Ising model on the honeycomb lattice, with J₁, J₂, J₄, J₅, J₆ and h

The infinite honeycomb lattice consists of the integer points (x, y) with x − y not divisible by 3, with metric R² = x² + xy + y². Each site has a spin σ = ±1, and H = Σ J σᵢσⱼ − Σ h σᵢ, counting each pair once, with couplings labelled by symmetry class.

class | R² | example | pairs per site
1 | 1 | (1,0) to (0,1) | 3/2
2 | 3 | (2,0) to (0,1) | 3
4 | 7 | (−2,0) to (0,1) | 3
5 | 9 | (−2,0) to (1,0) | 3
6 | 12 | (−2,0) to (0,2) | 3

Bound the ground-state energy per site, E₀, for (J₁, J₂, J₄, J₅, J₆, h) = (4, 1, 1, 1, −1, 26), (10, 3, −1, 1, 1, 51), (20, 3, −3, −1, 1, 25) and (5, −4, 3, 3, 1, 34).

With spatial averages M = ⟨σ⟩ and C = ⟨σᵢσⱼ⟩, the energy per site is E = (3/2)J₁C₁ + 3J₂C₂ + 3J₄C₄ + 3J₅C₅ + 3J₆C₆ − hM. An inequality that holds in every state of a small cluster can be averaged over all the cluster's symmetry images. That makes it a linear constraint on these moments in any configuration, periodic or not. Below, a, b, c, … are the values on a cluster's sites, in order, and brackets give the classes of their pairs. Each step adds a constraint that the last optimum violates, and minimizes E again. The steps were picked from a wider search, with the final certificate known.

For (4, 1, 1, 1, −1, 26), E = −26M + 6C₁ + 3C₂ + 3C₄ + 3C₅ − 3C₆. Term by term, E ≥ −44 at the moments (M, C₁, C₂, C₄, C₅, C₆) = (1, −1, −1, −1, −1, 1).
On the pair a (1,0), b (0,1) [in class 1], L₁ = ⟨(1−a)(1−b)⟩ = 1 − 2M + C₁ ≥ 0. It was −2 at the last optimum; now linear programming gives E ≥ −32 at (1, 1, −1, −1, −1, 1).
On (−2,0), (1,0) [in class 5], L₂ = ⟨(1−a)(1−b)⟩ = 1 − 2M + C₅ ≥ 0. It was −2; now E ≥ −26 at (1, 1, −1, −1, 1, 1).
On (−2,0), (0,1) [in class 4], L₃ = ⟨(1−a)(1−b)⟩ = 1 − 2M + C₄ ≥ 0. It was −2; now E ≥ −20 at (1, 1, −1, 1, 1, 1).
On (2,0), (0,1) [in class 2], L₄ = ⟨(1−a)(1−b)⟩ = 1 − 2M + C₂ ≥ 0. It was −2; now E ≥ −18 at (0, −1, −1, −1, −1, 1).
On the triangle a (1,0), b (2,0), c (0,1) [ab, ac in class 1; bc in 2], ⟨(a+b+c)²⟩ = 3 + 4C₁ + 2C₂ ≥ 1, as the sum is odd, so L₅ = 1 + 2C₁ + C₂ ≥ 0. It was −2; now E ≥ −50/3 at (1/3, −1/3, −1/3, −1/3, −1/3, 1).
On a (0,−1), b (1,0), c (2,0), d (−1,1) [bc in 1; ab, ad, bd in 2; ac, cd in 4], ⟨(a+b+c+d−1)²⟩ = 5 − 8M + 2C₁ + 6C₂ + 4C₄ ≥ 1, so L₆ = 2 − 4M + C₁ + 3C₂ + 2C₄ ≥ 0. It was −4/3; now E ≥ −16 at (1/2, 0, 0, 0, 0, 1).
The certificate is E + 16 = (11/2)L₁ + 3L₂ + 2L₃ + (3/2)L₄ + (1/2)L₆ + 3(1 − C₆), in which no term is negative. From above, a search of periodic cells suggests σ = −1 only at (0,1), (2,1), with periods (2,2), (−2,4) (8-site 2×2 cell). Per cell 6 of 12, 12 of 24, 12 of 24, 12 of 24 and 0 of 24 pairs are antiparallel, which matches the optimum, so E₀ = −16.
Relative to the ordering energy (a uniformly random configuration’s energy minus this one’s), 16, the gap went 175%, 100%, 63%, 25%, 13%, 4.2%, 0, and dropping one constraint reopens it to 63% (L₁), 25% (L₂), 25% (L₃), 13% (L₄) or 4.2% (L₆). For general couplings the multipliers are (9J₁ − 6J₂ − 6J₄ − 6J₅ + h)/8 on L₁, 3J₅ on L₂, (6J₄ + h − 3J₁ − 6J₂ − 6J₅)/4 on L₃, (6J₂ + 3h − 9J₁ − 18J₄ − 18J₅)/8 on L₄, (3J₁ + 6J₂ + 6J₄ + 6J₅ − h)/8 on L₆ and −3J₆ on (1 − C₆). Varying h alone, the proof holds for 22 ≤ h ≤ 30. Above 30 the structure is beaten by σ = +1 everywhere, with moments (1, 1, 1, 1, 1, 1).

For (10, 3, −1, 1, 1, 51), E = −51M + 15C₁ + 9C₂ − 3C₄ + 3C₅ + 3C₆. With L₁ to L₆, E ≥ −32 at (1/3, −1/3, −1/3, 1, −1/3, −1).
On (−2,0), (0,2) [in class 6], L₇ = ⟨(1−a)(1−b)⟩ = 1 − 2M + C₆ ≥ 0. It was −2/3; now E ≥ −30 at (1/3, −1/3, −1/3, 1, −1/3, −1/3).
On (1,0), (3,1), (0,2) [ac in 2; ab, bc in 4], (a−b+c)² ≥ 1 gives L₈ = 1 + C₂ − 2C₄ ≥ 0. It was −4/3; now E ≥ −28 at (1/3, −1/3, −1/3, 1/3, −1/3, −1/3).
On the centred triangle a (1,−1), b (1,0), c (2,0), d (0,1) [ab, bc, bd in 1; ac, ad, cd in 2], ⟨(a+b+c+d−1)²⟩ = 5 − 8M + 6C₁ + 6C₂ ≥ 1, so L₉ = 2 − 4M + 3C₁ + 3C₂ ≥ 0. It was −4/3; now E ≥ −27 at (1/2, 0, 0, 1/2, 0, 0).
On a (1,−1), b (−1,0), c (2,0), d (0,1), e (1,2) [ab, ac, ad, bd, cd, ce, de in 2; ae, bc in 5; be in 6], ⟨(a+b+c+d+e−2)²⟩ = 9 − 20M + 14C₂ + 4C₅ + 2C₆ ≥ 1, so L₁₀ = 4 − 10M + 7C₂ + 2C₅ + C₆ ≥ 0. It was −1; now E ≥ −132/5 at (3/5, 1/5, 1/5, 3/5, 1/5, 1/5).
On the centred hexagon a (2,−2), b (0,−1), c (3,−1), d (1,0), e (−1,1), f (2,1), g (0,2) [ab, ac, ad, bd, be, cd, cf, de, df, dg, eg, fg in 2; ae, af, bc, bg, cg, ef in 5; ag, bf, ce in 6], ⟨(a+b+c+d+e+f+g−4)²⟩ = 23 − 56M + 24C₂ + 12C₅ + 6C₆ ≥ 1, so L₁₁ = 11 − 28M + 12C₂ + 6C₅ + 3C₆ ≥ 0. It was −8/5; now E ≥ −180/7 at (5/7, 3/7, 3/7, 5/7, 3/7, 3/7).
The certificate is E + 180/7 = 15L₁ + (3/7)L₂ + (33/14)L₄ + (12/7)L₇ + (3/2)L₈ + (3/7)L₁₁. Take σ = −1 only where x − 2y ≡ 0 mod 7 (14-site √7×√7 cell). Per cell 6 of 21, 12 of 42, 6 of 42, 12 of 42 and 12 of 42 pairs are antiparallel, which matches the optimum, so E₀ = −180/7.
Relative to the ordering energy, 180/7, the gap went 24%, 17%, 8.9%, 5.0%, 2.7%, 0, and dropping one constraint reopens it to 71% (L₁), 1.1% (L₂), 2.3% (L₄), 11% (L₇), 5.0% (L₈) or 2.7% (L₁₁). The simpler choice of σ = −1 only where 4x − y ≡ 1, 11 mod 12 (8-site cell) has moments (1/2, 0, 0, 1/3, 1/3, 1/3), so the certificate's nonzero terms are L₂ = 1/3, L₇ = 1/3 and L₈ = 1/3, and it lies (3/7)·(1/3) + (12/7)·(1/3) + (3/2)·(1/3) = 17/14 above the lower bound.

For (20, 3, −3, −1, 1, 25), E = −25M + 30C₁ + 9C₂ − 9C₄ − 3C₅ + 3C₆. With L₁ to L₁₁, E ≥ −36 at (0, −1, 1, 1, 1, −1).
On (2,−2), (−2,0), (0,2) [all pairs in class 6], (a+b+c)² ≥ 1 gives L₁₂ = 1 + 3C₆ ≥ 0. It was −2; now E ≥ −34 at (0, −1, 1, 1, 1, −1/3).
On a (0,−1), b (1,−1), c (−2,0), d (−1,0), e (1,0), f (0,1), g (0,2), add these lines, whose means follow the arrows:
  −(a + c + d + e + f + g) → −6M
  ab + ad + be + cd + ef + fg → 6C₁
  ae − df → 0, in class 2
  −(bc + bg) → −2C₄
  cg → C₆
Over 2⁷ states the least sum is −5, so L₁₃ = 5 − 6M + 6C₁ − 2C₄ + C₆ ≥ 0. It was −10/3; now E ≥ −133/5 at (1/5, −3/5, 1/5, 3/5, 1, 1).
On a (1,0), b (2,0), c (−1,1), d (0,1), e (2,1), f (3,1), g (0,2), k (1,2), add:
  −2(a + b + d + e + g + k) → −12M
  5(ad + be + dg + ek) + 3(cd + ef) + 2(ab + gk) → 30C₁
  5(ag + bk) − (ae + bd + dk + eg) → 6C₂
  −3(af + bc + ck + fg) → −12C₄
  −3(ce + df) → −6C₅
  2(ak + bg) − 4de → 0, in a further class 3, with R² = 4
Over 2⁸ states the least sum is −18, so L₁₄ = 3 − 2M + 5C₁ + C₂ − 2C₄ − C₅ ≥ 0. It was −12/5; now E ≥ −65/3 at (1/3, −1/3, 1/9, 1/3, 1/9, −1/3).
The certificate is E + 65/3 = L₇ + 2L₉ + (1/6)L₁₂ + (3/2)L₁₃ + 3L₁₄. Take σ = −1 only at (0,−1), (2,0), (0,1), (1,3), with periods (3,−3), (3,3) (12-site cell). Per cell 12 of 18, 16 of 36, 12 of 36, 16 of 36 and 24 of 36 pairs are antiparallel, which matches the optimum, so E₀ = −65/3.
Relative to the ordering energy, 65/3, the gap went 66%, 57%, 23%, 0, and dropping one constraint reopens it to 0.62% (L₇), 5.9% (L₉), 1.1% (L₁₂), 3.1% (L₁₃) or 23% (L₁₄). For general couplings the multipliers are (3J₁ − 6J₂ + 18J₄ − 12J₅)/2 on L₁, (2J₂ + h − 3J₁ − 9J₄ − 4J₅)/2 on L₇, J₂ + J₅ on L₉, (3J₁ − 2J₂ + 12J₄ − 2J₅ + 6J₆ − h)/6 on L₁₂, (6J₅ − 3J₄)/2 on L₁₃ and −3J₅ on L₁₄. Varying J₆ alone, the proof holds for J₆ ≥ 5/6.

For (5, −4, 3, 3, 1, 34), E = −34M + (15/2)C₁ − 12C₂ + 9C₄ + 9C₅ + 3C₆. With L₁ to L₁₄, E ≥ −77/2 at (0, −1, 1, −1, −1, −1/3).
On (0,−1), (1,0), (2,1) [ab, bc in 2; ac in 6], (a−b+c)² ≥ 1 gives L₁₅ = 1 − 2C₂ + C₆ ≥ 0. It was −4/3; now E ≥ −69/2 at (0, −1, 1, −1, −1, 1).
On (−1,0), (2,0), (0,1) [ac, bc in 2; ab in 5], (a+b−c)² ≥ 1 gives L₁₆ = 1 − 2C₂ + C₅ ≥ 0. It was −2; now E ≥ −51/2 at (1/5, −3/5, 1/5, −3/5, −3/5, −1/3).
On (−2,0), (1,0), (0,1) [bc in 1; ac in 4; ab in 5], (a+b+c)² ≥ 1 gives L₁₇ = 1 + C₁ + C₄ + C₅ ≥ 0. It was −4/5; now E ≥ −149/6 at (1/3, −1/3, 1/3, −1/3, −1/3, −1/3).
On the centred triangle a (−1,0), b (2,0), c (0,1), d (−1,3) [ac, bc, cd in 2; ab, ad, bd in 5], ⟨(a+b−c+d−1)²⟩ = 5 − 4M − 6C₂ + 6C₅ ≥ 1, so L₁₈ = 2 − 2M − 3C₂ + 3C₅ ≥ 0. It was −2/3; now E ≥ −323/14 at (2/7, −3/7, 1/3, −3/7, −1/7, −1/3).
On a cluster of 10 sites, optimized weights (not listed), checked on all 2¹⁰ states, give L₁₉ = 31 − 54M + 9C₁ − 12C₂ + 24C₄ + 10C₅ + 8C₆ ≥ 0. It was −20/3; now E ≥ −43/2 at (3/7, −1/7, 13/21, −1/7, 5/21, 5/21).
The certificate is E + 43/2 = (21/4)L₁ + 3L₃ + L₁₅ + (1/2)L₁₆ + 2L₁₈ + (1/4)L₁₉. Take σ = −1 only where x − y ≡ 1, 4, 11, 14 mod 21 (14-site cell). Per cell 12 of 21, 8 of 42, 24 of 42, 16 of 42 and 16 of 42 pairs are antiparallel, which matches the optimum, so E₀ = −43/2.
Relative to the ordering energy, 43/2, the gap went 79%, 60%, 19%, 16%, 7.3%, 0, and dropping one constraint reopens it to 10% (L₁), 9.3% (L₃), 1.5% (L₁₅), 1.3% (L₁₆), 4.1% (L₁₈) or 7.3% (L₁₉). As C₄ = −1/7 − (9/14)L₁ − (5/7)L₃ − (4/7)L₁₅ + L₁₆ − (4/7)L₁₈ + (1/14)L₁₉, any configuration within ε of E₀ has −1/7 − (4/7)ε ≤ C₄ ≤ −1/7 + 2ε.

The searches whose results were kept took 1 s.